Two electrons in a quartic double well, in one dimension

Two electrons (ħ = m = 1) move in the continuum on the whole line, in the potential v(x) = 0.05x⁴ − 0.4x² + 0.1x. They have the softened Coulomb repulsion w(r) = 0.5/√(r² + 1). E is the lowest singlet, and E′ the lowest triplet.

Bounds, including those on v, orbital energies and Onsager's cost, are rounded outwards (lower ones down, upper ones up). Gaps and the percentage recovered come from the printed numbers.

Cutting the line at ±5 with Neumann conditions can only lower E, and v ≥ 20.750 outside. With one or two electrons out there, their repulsion dropped and the rest bounded as below, the energy is at least −0.420 + 20.750 = 20.330 or 2 × 20.750 = 41.500. So a lower bound for |x| < 5 holds on the whole line, up to 20.330.

Inside the cuts, orbitals 1 to 3 have energies of at least −0.420, −0.082, 0.529. Dropping w gives E ≥ −2 × 0.420 = −0.840.

Onsager: w is positive definite, so the two electrons with countercharges 0.7 and 0.8 at −2 and −0.75 have energy ≥ 0, self-terms included. In place of their repulsion, v gains 0.7w(|x + 2|) + 0.8w(|x + 0.75|), at a cost of ½(2 + 0.7² + 0.8²)w(0) + 0.56w(1.25) ≤ 0.958. The new levels inside the cuts give E ≥ 2 × 0.119 − 0.958 = −0.720, recovering 34% of w's effect (about 0.356).

A preliminary trial state gives E ≤ −0.48. Bazley's inequality w ≥ P[P(w + c)⁻¹P]⁻¹P − c holds for any projection P and shift c > 0. If P keeps the orbital products with energy under the cutoff −0.48 + c, all others stay at or above −0.48, and a finite matrix gives the bound. For the orbitals (1,1) alone, ⟨w⟩ ≈ 0.378 would become 1/0.9375 − 0.7 ≈ 0.367 at c = 0.7. The cutoff 0.22 keeps (1,1), (1,2), (1,3) and (2,2), where 1/(w + 0.7) ≈ [[0.937, −0.060, −0.004, −0.025], [−0.060, 1.110, −0.080, 0.065], [−0.004, −0.080, 1.000, −0.026], [−0.025, 0.065, −0.026, 0.963]]. From unrounded entries and orbital energies, H becomes [[−0.4676, 0.0571, 0.0100, 0.0242], [0.0571, −0.2880, 0.0719, −0.0584], [0.0100, 0.0719, 0.4165, 0.0227], [0.0242, −0.0584, 0.0227, 0.1817]], which gives −0.487. The final trial state's main configurations in the first eight orbitals have these uncertified weights.
orbitals | energy | in that matrix's lowest state | in the final trial state
(1,1) | −2 × 0.420 = −0.840 | 0.9079 | 0.9014
(1,2) | −0.420 − 0.082 = −0.502 | 0.0882 | 0.0929
(2,2) | −2 × 0.082 = −0.164 | 0.0037 | 0.0039
(2,3) | −0.082 + 0.529 = 0.447 | left out | 0.0007
(3,3) | 2 × 0.529 = 1.058 | left out | 0.0004
(1,3) | −0.420 + 0.529 = 0.109 | 0.0002 | 0.0003
all others | – | under 0.0005 | 0.0004

Rayleigh–Ritz with walls at ±5 gives upper bounds, and gaps are relative to w's effect, 0.356.
c | cutoff | Neumann states | lower | upper | gap | time
0.7 | 0.22 | 4 | −0.4869 | −0.4817 | 1.5% | 20 ms
3 | 2.52 | 12 | −0.48446 | −0.48422 | 0.067% | 20 ms
7 | 6.52 | 32 | −0.484395 | −0.484379 | 0.0045% | 20 ms
So −0.484395 ≤ E ≤ −0.484379. The trial state has ⟨w⟩ ≈ 0.317 and largest natural occupations 1.975, 0.024, 0.001, under 0.001.

The same method encloses the other state.
state | bound without w (inside the cuts) | main orbitals and weight | lower | upper | minus E
lowest triplet | −0.502 | (1,2), over 99% | −0.3384847 | −0.3384815 | [0.1458943, 0.1459135]

Other repulsions give:
w | E | E′ − E
0.05/√(r² + 1) | [−0.80104, −0.80103] | [0.31712, 0.31714]
0.125/√(r² + 1) | [−0.74524, −0.74523] | [0.28595, 0.28598]
0.25/√(r² + 1) | [−0.65429, −0.65428] | [0.23570, 0.23572]
0.75/√(r² + 1) | [−0.34144, −0.34143] | [0.08148, 0.08150]